Heat-bath dynamics of a solid-on-solid interface between two walls

Each site of an infinite chain has a height from 0 to 3. There may be no step of size 2 and no step of size 3. All allowed configurations have equal weight. At rate 1 each site is redrawn given all the others. Bound the generator's gap Δ in equilibrium.

All bounds are rounded outwards (lower ones down, upper ones up). The percentage width comes from the printed bounds, as does the percentage after “at least”, which is rounded down.

Minus the generator is H = Σhᵢ, with projectors hᵢ = 1 − (conditional average over site i). In each context, with a dot for that site, the odds of 0:1:2:3 are
1:1:0:0 in 0·0 0·1 1·0
1:1:1:0 in 1·1
0:1:1:0 in 1·2 2·1
0:1:1:1 in 2·2
0:0:1:1 in 2·3 3·2 3·3
Elsewhere its value is forced.
The moves connect all fillings of 3 or more sites, so only constants are invariant.

On 2 free sites (in parentheses) between fixed ones, the slowest blocks of H are
0(00,01,10,11,12)1 (and 3 more with this spectrum): [[6,−3,−3,0,0], [−3,6,0,−3,0], [−3,0,7,−2,−2], [0,−3,−2,7,−2], [0,0,−2,−2,4]]/6, characteristic polynomial x(x − 1)(x − 2)(6x² − 12x + 5), eigenvalues 0, (6 − √6)/6, 1, (6 + √6)/6, 2
0(01,11,12)2 (and 3 more with this spectrum): [[1,−1,0], [−1,2,−1], [0,−1,1]]/2, eigenvalues 0, 1/2, 3/2
1(00,01,10,11,12,21,22)1 (and 1 more with this spectrum): [[6,−3,−3,0,0,0,0], [−3,7,0,−2,0,−2,0], [−3,0,7,−2,−2,0,0], [0,−2,−2,8,−2,−2,0], [0,0,−2,−2,7,0,−3], [0,−2,0,−2,0,7,−3], [0,0,0,0,−3,−3,6]]/6, eigenvalues 0, 1/2, 5/6, 7/6, 3/2, …
1(01,11,12,21,22,23)2 (and 1 more with this spectrum): [[4,−2,0,−2,0,0], [−2,7,−3,−2,0,0], [0,−3,6,0,−3,0], [−2,−2,0,8,−2,−2], [0,0,−3,−2,7,−2], [0,0,0,−2,−2,4]]/6, eigenvalues 0, 1/2, 2/3, 4/3, 3/2, …

A short certificate, checked exactly, is M = 0.15{h₁,h₂} + 0.7{h₂,h₃} + 0.15{h₃,h₄} + 0.5{h₁,h₃} + 0.5{h₂,h₄} + {h₁,h₄} + ΣᵢΣ_P aᵢ(P) Pᵢ ≥ 0, where h = ΣP, with one projector P for each context:
context | a₁, a₂, a₃, a₄ | 1 − Σa
0·0, 3·3 | 0, 0.5, 0.5, −0.05 | 0.05
0·1, 3·2 | 0.1, 0.5, 0.35, 0 | 0.05
1·0, 2·3 | 0, 0.35, 0.5, 0.1 | 0.05
1·1, 2·2 | 0.09, 0.4, 0.39, 0.07 | 0.05
1·2, 2·1 | 0.05, 0.4, 0.4, 0.1 | 0.05
The anticommutators have total weight 1 at each distance up to 3, as in H², and farther terms commute and have products ≥ 0. So the translates of M add up to at most H² − 0.05H, and Δ ≥ 0.05.

The transfer matrix on 0, 1, 2, 3 is [[1,1,0,0], [1,1,1,0], [0,1,1,1], [0,0,1,1]]. From (x² − x − 1)(x² − 3x + 1) = 0 its top eigenvalue is (3 + √5)/2, with eigenvector (1, 1.618, 1.618, 1). Unrounded, these give P(00) = 0.0528, P(01) = 0.0854, P(10) = 0.0854, P(11) = 0.1382, P(12) = 0.1382, P(21) = 0.1382, P(22) = 0.1382, P(23) = 0.0854, P(32) = 0.0854, P(33) = 0.0528.

Upper bounds. A test function Σₓe^(ikx)uₓ gives Δ ≤ f/S, its Dirichlet form over its variance, per site. Below, [w] is 1 where the string w occurs and 0 elsewhere. For u = height at k = 0, f sums probability × rate × |change|² over one direction of each move that contributes: 0(1→0)0 0.020163 × 1/2 × 1; 0(1→0)1 0.032624 × 1/2 × 1; 1(1→0)0 0.032624 × 1/2 × 1; 1(1→0)1 0.052786 × 1/3 × 1; 1(2→0)1 0.052786 × 1/3 × 4; 1(2→1)1 0.052786 × 1/3 × 1; 1(2→1)2 0.052786 × 1/2 × 1; 2(2→1)1 0.052786 × 1/2 × 1; 2(2→1)2 0.052786 × 1/3 × 1; 2(3→1)2 0.052786 × 1/3 × 4; 2(3→2)2 0.052786 × 1/3 × 1; 2(3→2)3 0.032624 × 1/2 × 1; 3(3→2) 0.052786 × 1/2 × 1. S is the Fourier sum of the covariances at all distances, and both come from unrounded values. The best few distinct bounds from each length of string, with k the best multiple of π/2 or π/3 for each u:
u | mean | covariance at distance 0, 1, … | k | S | f | Δ ≤
height | 1.50 | 0.803, 0.494, 0.306 | 0 | 3.391 | 0.3493 | 0.104
[0] | 0.138 | 0.119, 0.0337, 0.0212 | 0 | 0.291 | 0.0779 | 0.268
[0] − [2] | −0.224 | 0.450, 0.141, 0.0834 | 0 | 1.146 | 0.2790 | 0.244
[0] − [3] | 0 | 0.276, 0.106, 0.0807 | 0 | 0.894 | 0.156 | 0.175
[00] | 0.0528 | 0.0500, 0.0174, 0.00492 | 0 | 0.1098 | 0.07295 | 0.665
[01] | 0.0854 | 0.0781, −0.00729, 0.00517 | 0 | 0.08743 | 0.04527 | 0.518
Optimizing u on 2, 3, 4, 5 sites (6, 16, 42, 110 parameters, 0.06 s) gives Δ ≤ 0.102, 0.0985, 0.0979, 0.0977 at k = 0.

Lower bounds. Let εₘ be the least nonzero level of m consecutive terms with the worst fixed boundary. Terms more than 1 apart commute, so their products are ≥ 0, and ‖h‖ ≤ 1. Squaring the block and adding its translates, as Knabe did, then gives Δ ≥ (mεₘ − 1)/(m − 1), which no length below makes positive. Gosset and Mozgunov's weights j(m + 1 − j) on the terms give (28/27)(ε₆ − 3/28) at m = 6. More flexibly, a semidefinite program makes Σᵢⱼhᵢhⱼ/(m − |i − j|) − γΣhᵢ/m + Y⊗1 − 1⊗Y ≥ 0 on the block, where Y acts on the excited states of m − 1 terms, within each class of strings that they connect. Over all translates Y cancels and only distant products are missing, so H² ≥ γH and Δ ≥ γ.
m | largest matrix | εₘ ≥ | that boundary | Gosset–Mozgunov | unknowns in Y | γ | seconds
2 | 7 | 1/2 | 0…2 | none | 14 | none | 0.02
3 | 18 | 0.2928 | 0…3 | none | 136 | none | 0.04
4 | 46 | 0.2263 | 1…2 | 0.0313 | 1038 | 0.0739 | 0.6
5 | 119 | 0.1882 | 1…2 | 0.0495 | 7392 | 0.0908 | 60
6 | 309 | 0.1655 | 1…2 | 0.0605 | – | not run | 0.3

What mattered at m = 4. Each version of that inequality is limited by a worst block state (uncertified), whose products at distance 0, 1, … add up to about the best γ, in units of its energy. With Y = 0 it has 14, 36, 36, 14% of its energy on successive terms (averaged over degenerate states), whereas Y forces equal shares.
version | % of its energy in the leading contexts | products by distance | γ
Y = 0 | 1·1: 33, 2·2: 33, 1·2: 10, 2·1: 10, the rest: 14 | 1.000, −1.037, 0.009, 0.001 | none
no products beyond distance 1 | 1·1: 34, 2·2: 34, 1·2: 10, 2·1: 10, the rest: 13 (100% in all before rounding) | 1.0000, −0.9700 | 0.0300
full | 1·1: 31.1, 2·2: 31.1, 1·2: 10.3, 2·1: 10.3, the rest: 17.2 | 1.0000, −0.9299, 0.0035, 0.0004 | 0.0739

So 0.0908 ≤ Δ ≤ 0.0977, a width of 7.1% of the upper bound. The level ε₆ exceeds Δ by at least 69%.